Exactly solvable pieces for the SU(6) Heisenberg model on the J₁–J₂ triangular lattice, J = (1, 1/2)

SU(6) spins, each with six colours, sit on the infinite J₁–J₂ triangular lattice. Its 2D cell has one site (A), and A(1,0) is A shifted by (1,0) cells. Each cell's six bonds form two symmetry classes:
class 1, J₁ = 1: A–A(1,0), A–A(0,1), A–A(1,−1) (first neighbours, making a connected net)
class 2, J₂ = 1/2: A–A(1,1), A–A(2,−1), A–A(1,−2) (second neighbours, making separate nets)
H = Σ J Pᵢⱼ counts each bond once, and Pᵢⱼ swaps two sites' colours. Bound the ground-state energy per site, e.

Decimal bounds are rounded outwards (lower ones down, upper ones up). Gaps and percentages come from the printed numbers.

Let pₖ be the mean of ⟨P⟩ over class k. The classes have 3 and 3 bonds per site, so e = 3p₁ + (3/2)p₂. An operator inequality on a small piece, averaged over its symmetry copies, constrains p₁ and p₂ in any state. Minimizing e under such constraints gives a lower bound. A piece's sites are numbered as listed. The sum C of all swaps within a set equals Σ (column − row) over the boxes of its Young diagram, which has at most six rows, and subsets' diagrams combine by the Littlewood–Richardson rule. Diagrams are given by row lengths, in the order of the C terms.

Single bonds allow −1 ≤ p₁, p₂ ≤ 1, so e ≥ −9/2, with the optimum p = (−1, −1).

Stars.
(a) On the six-arm star {A, A(1,0), A(−1,0), A(0,1), A(0,−1), A(1,−1), A(−1,1)}, P₁₂+P₁₃+P₁₄+P₁₅+P₁₆+P₁₇ = C(1…7) − C(2…7) has minimum −5, at [2,1⁵] [2,1⁴] (C = −14, −9), and next −4, for example at [2,2,1³] [2,2,1,1] (C = −9, −5). Its six bonds of class 1 give 6p₁ ≥ −5, which the last optimum's −6 violates.
(b) On the twelve-arm star {A, A(1,0), A(−1,0), A(0,1), A(0,−1), A(1,1), A(1,−1), A(−1,1), A(−1,−1), A(2,−1), A(−2,1), A(1,−2), A(−1,2)}, P₁₂+P₁₃+P₁₄+P₁₅+P₁₆+P₁₇+P₁₈+P₁₉+P₁,₁₀+P₁,₁₁+P₁,₁₂+P₁,₁₃ = C(1…13) − C(2…13) has minimum −5, at [3,3,2³,1] [3,3,2³] (C = −17, −12), [3³,2,1,1] [3³,2,1] (C = −14, −9), [4,2⁴,1] [4,2⁴] (C = −15, −10) and others, and next −4. Its six class-1 and six class-2 bonds give 6p₁ + 6p₂ ≥ −5, which the last optimum's −12 violates.
By (a) and (b), e = (1/4)(6p₁) + (1/4)(6p₁ + 6p₂) ≥ −5/4 − 5/4 = −5/2, now at p = (−5/6, 0).

Simplices gain nothing, as p = (−5/6, 0) still satisfies all 5 inequalities kept for these pieces, which aren't listed here.

Complete multipartite pieces.
(c) On the complete bipartite graph of 2 + 6 sites {A, A(1,0), A(0,1), A(0,−1), A(1,1), A(1,−1), A(−1,1), A(2,−1)}, P₁₃+P₁₄+P₁₅+P₁₆+P₁₇+P₁₈+P₂₃+P₂₄+P₂₅+P₂₆+P₂₇+P₂₈ = C(1…8) − C(3…8) − C(1,2) has minimum −8, at [2,2,1⁴] [2,2,1,1] [1,1] (C = −14, −5, −1) and [3,1⁵] [3,1³] [1,1] (C = −12, −3, −1), and next −6, for example at [2³,1,1] [2³] [1,1] (C = −10, −3, −1). Its eight class-1 and four class-2 bonds give 8p₁ + 4p₂ ≥ −8, which the last optimum's −20/3 satisfies.
They gain nothing, as p = (−5/6, 0) still satisfies all 9 inequalities kept for these pieces. The others aren't listed here.

Pieces with weighted inner bonds.
(d) On the tetrahedron {A, A(1,0), A(0,−1), A(−1,1)}, 3(P₁₂+P₁₃+P₁₄) − (P₂₃+P₂₄+P₃₄) = 3C(1…4) − 4C(2…4) has minimum −6, at [1⁴] [1³] (C = −6, −3), [2,1,1] [2,1] (C = −2, 0) and [3,1] [3] (C = 2, 3), and next 0. Its bonds 1–2, 1–3, 1–4 (class 1) and 2–3, 2–4, 3–4 (class 2), counted with their weights, give 9p₁ − 3p₂ ≥ −6, which the last optimum's −15/2 violates.
By (b) and (d), e = (5/16)(6p₁ + 6p₂) + (1/8)(9p₁ − 3p₂) ≥ −25/16 − 3/4 = −37/16, now at p = (−17/24, −1/8).

Trial states give upper bounds.
A group of n sites, antisymmetrized in n colours, has P = −1 inside. Between groups of n and m sites with s colours in common, ⟨P⟩ = s/(nm).
Colour {A, A(−1,0), A(0,1), A(−1,1), A(−2,1)} with 1,2,3,4,5 and {A(0,4), A(−1,4), A(−2,4), A(−1,5), A(−2,5)} with 1,2,3,4,6, and repeat by (4,−2) and (1,2). Then p₁ = (14 × (−1) + 14 × 4/25 + 2 × 1/5)/30 = −142/375 and p₂ = (4 × (−1) + 18 × 4/25 + 8 × 1/5)/30 = 2/125, so e ≤ −139/125 = −1.112.
Colour {A, A(1,0), A(−1,0), A(0,1), A(0,−1), A(−1,1)} with 1,2,3,4,5,6, and repeat by (2,−2) and (1,2). Then p₁ = (9 × (−1) + 9 × 1/6)/18 = −5/12 and p₂ = (4 × (−1) + 14 × 1/6)/18 = −5/54, so e ≤ −25/18 < −1.3888.
Random colours have e = 3/4, and the second state gains 77/36 on that.

Each row keeps the pieces above it, except in the last column. Gaps run from the exact fractions above to the −25/18 of the second state, relative to that gain.
pieces added | inequalities kept for these pieces (the strongest for each left side) | e ≥ | gap | e ≥ from these and single bonds
single bonds | 4 | −4.5000 | 145% | −4.5000
stars | 7 | −2.5000 | 52% | −2.5000
simplices | 5 | −2.5000 | 52% | −4.5000
complete multipartite pieces | 9 | −2.5000 | 52% | −3.0000
pieces with weighted inner bonds | 162 | −2.3125 | 43% | −2.9211
The last column also rests on:
  7p₁ + 4p₂ ≥ −7, from weights 1 (1–3, 1–4, 1–5, 1–6, 1–7, 1–8, 2–3, 2–4, 2–5, 2–6, 2–7, 2–8) and −1 (1–2) on the 8-site piece {A, A(1,0), A(0,1), A(0,−1), A(1,1), A(1,−1), A(−1,1), A(2,−1)}
  for complete multipartite pieces, e = (3/8)(8p₁ + 4p₂) ≥ −3
  for pieces with weighted inner bonds, e = (1/38)(9p₁ − 3p₂) + (15/38)(7p₁ + 4p₂) ≥ −3/19 − 105/38 = −111/38
Of the inequalities kept in all rows together, 178 aren't printed above, as no bound in the table needs them.

So −2.3125 ≤ e ≤ −1.3888. The second state leaves slack 35/18 in (b) and 91/36 in (d). Multiplied by 5/16 and 1/8, that is 66% and 34% of the gap of 133/144. With e ≤ −25/18, single bonds and the lettered inequalities force −0.709 ≤ p₁ ≤ −0.092; −0.741 ≤ p₂ ≤ 0.245. Separable pairs have p₁ ≥ 0, so there are entangled bonds in class 1.

Varying J₂ alone also uses:
  6p₂ ≥ −5, from equal weights on the six-arm star {A, A(1,1), A(−1,−1), A(2,−1), A(−2,1), A(1,−2), A(−1,2)}
The bound is then a broken line:
J₂ | optimal p | e ≥
0 to 1 | (−17/24, −1/8) | −17/8 − (3/8)J₂
1 to 2 | (0, −5/6) | −(5/2)J₂